Casimir inequalities for the spin-1 Heisenberg zigzag ladder with unequal legs

Each cell n ∈ ℤ has spins aₙ and bₙ of length 1 (ħ = 1), and

H = Σₙ [2 (aₙ·bₙ + bₙ·aₙ₊₁) + 4 aₙ·aₙ₊₁ + 3 bₙ·bₙ₊₁].

Bound the ground-state energy per cell, e, in exact rationals by adding angular momenta.

Bounds and percentage ranges are rounded outwards (lower ends down, upper ends up), but a fraction's decimal after ≈ is rounded to the nearest. The gap and percentages come from the printed bounds.

Averaged over n, let x = ⟨aₙ·bₙ + bₙ·aₙ₊₁⟩/2, y = ⟨aₙ·aₙ₊₁⟩ and z = ⟨bₙ·bₙ₊₁⟩, so that e = 4x + 4y + 3z. A block here is two groups of spins, with one coupling inside each and one between them. The pairs in a group of total length A add up to [A(A + 1) − Σs(s + 1)]/2, and groups of lengths A ≥ B have a scalar product in [−B(A + 1), AB]. A block's lowest level, averaged over its images under the lattice's symmetries, is a linear inequality on the means, and a linear program combines these.

Single bonds give x ≥ −2, y ≥ −2 and z ≥ −2, so e ≥ −8 − 8 − 6 = −22.

Blocks of three spins:
- With a₁ + a₂ of length 0, 1 or 2, b₁·(a₁ + a₂) + 2 a₁·a₂ is at least 0 − 4 = −4, −2 − 2 = −4 or −3 + 2 = −1, so x + y ≥ −2 (the last optimum had −4).
- With b₁ + b₂ of length 0, 1 or 2, a₂·(b₁ + b₂) + 2 b₁·b₂ is at least 0 − 4 = −4, −2 − 2 = −4 or −3 + 2 = −1, so x + z ≥ −2 (was −4).
- a₂·(a₁ + a₃) ≥ −1×(2 + 1), so y ≥ −3/2 (was −2).
Then e = (x + y) + 3(x + z) + 3y ≥ −2 − 6 − 9/2 = −25/2 = −12.5. An optimal point is x = −1/2, y = −3/2, z = −3/2.

Blocks of up to four spins:
- With b₁ + a₂ of length 0, 1 or 2, 2 (a₁ + b₂)·(b₁ + a₂) + 3 b₁·a₂ is at least 0 − 6 = −6, −6 − 3 = −9 or −12 + 3 = −9, so 7x + 2y + 2z ≥ −9 (was −19/2).
- b₂·(b₁ + b₃) ≥ −1×(2 + 1), so z ≥ −3/2.
Then e = (4/7)(7x + 2y + 2z) + (20/7)y + (13/7)z ≥ −36/7 − 30/7 − 39/14 = −171/14 ≈ −12.2143. An optimal point is x = −3/7, y = −3/2, z = −3/2. Such blocks of five or six gain nothing in x, y and z alone.

Bring in the uncoupled p = ⟨aₙ·bₙ₊₁ + bₙ·aₙ₊₂⟩/2 and q = ⟨aₙ·aₙ₊₂⟩, which must cancel in the end:
- With a₁ + b₁ + b₂ + a₃ of length 0, 1, 2, 3 or 4, 3 a₂·(a₁ + b₁ + b₂ + a₃) + a₁·b₁ + a₁·b₂ + a₁·a₃ + b₁·b₂ + b₁·a₃ + b₂·a₃ is at least −4, −9, −10, −10 or −9, so 8x + 6y + z + 2p + q ≥ −10.
- With b₁ + b₂ of length 0, 1 or 2, −a₁·(b₁ + b₂) + b₁·b₂ is at least 0 − 2 = −2, −1 − 1 = −2 or −2 + 1 = −1, so −x + z − p ≥ −2.
- With a₁ + b₁ of length 0, 1 or 2, −2 a₃·(a₁ + b₁) + a₁·b₁ is at least 0 − 2 = −2, −2 − 1 = −3 or −4 + 1 = −3, so x − 2p − 2q ≥ −3.
- With a₁ + a₃ of length 0, 1 or 2, 2 a₂·(a₁ + a₃) + a₁·a₃ is at least 0 − 2 = −2, −4 − 1 = −5 or −6 + 1 = −5, so 4y + q ≥ −5.
Then e = (10/21)(8x + 6y + z + 2p + q) + (4/21)(−x + z − p) + (8/21)(x − 2p − 2q) + (2/7)(4y + q) + (7/3)z ≥ −100/21 − 8/21 − 8/7 − 10/7 − 7/2 = −157/14 ≈ −11.2143. An optimal point is x = −2/7, y = −39/28, z = −3/2, p = 11/14, q = 4/7.

All two-group blocks of up to six among seven consecutive spins (ordered a₁, b₁, a₂, …), with 9 unknowns, give e ≥ −67/6 ≈ −11.1667 from 6 inequalities, a separate certificate that is not printed. The uncoupled p and q were picked with hindsight, by trying subsets of the means in this program's certificate.

From above, take products of blocks in which two groups at full length are coupled to their least total spin. The projection theorem gives the moments, and a bond between blocks has their product. Periods of 1, 2, 3 and 4 cells were searched.
- Single spins, repeated every two cells: point a₁, b₂ up and b₁, a₂ down. Then x = (−2×1 + 2×1)/4 = 0, y = −1 and z = −1, so e ≤ −7.
- Pairs: nothing lower was found.
- Up to four spins, repeated every four cells: couple a₁ + b₁ + a₃ (spin 3) with a₂ to total spin 2, pointing up, so that, for example, ⟨a₁·a₂⟩ = −4/3, ⟨aᶻ₁⟩ = 8/9 and ⟨aᶻ₂⟩ = −2/3; likewise b₂ + a₄ + b₄ with b₃, pointing down. Then x = (2×1 + 2×16/27 − 2×4/3 − 2×64/81)/8 = −43/324, y = (−2×4/3 − 2×64/81)/4 = −86/81 and z = (−2×64/81 − 2×4/3)/4 = −86/81, so e ≤ −215/27 ≈ −7.9630.

Numerically, weighted clusters of 8 spins certify e ≥ −10.595 (0.4 s for the best cluster tried), and a matrix-product state of bond dimension 32 certifies e ≤ −10.031 (2 s). The gap between the rational bounds −67/6 (from all two-group blocks) and −215/27 is 3.20, about 32% of |e| ≈ 10.031. By the numerical bounds, the rational lower bound's own error is 17 to 36% of that gap.

The matrix-product state has x = −0.131, y = −1.359, z = −1.357, p = 0.250 and q = 0.680 (uncertified). Its excess over −157/14, which includes its own error, is the sum of each inequality's slack times its multiplier:

inequality | slack | multiplier | product
8x + 6y + z + 2p + q ≥ −10 | 0.621 | 10/21 | 0.296
−x + z − p ≥ −2 | 0.524 | 4/21 | 0.100
x − 2p − 2q ≥ −3 | 1.009 | 8/21 | 0.384
4y + q ≥ −5 | 0.244 | 2/7 | 0.070
z ≥ −3/2 | 0.143 | 7/3 | 0.334

These products, from the rounded means, add up to 1.184.

With coupling J on the z bonds, e = 4x + 4y + Jz. Leaving out the uncoupled pairs, the inequalities above give:

J | optimal x, y, z | e ≥
0 to 8/7 | −1/2, −3/2, −5/4 | −8 − (5/4)J
8/7 to 16 | −3/7, −3/2, −3/2 | −54/7 − (3/2)J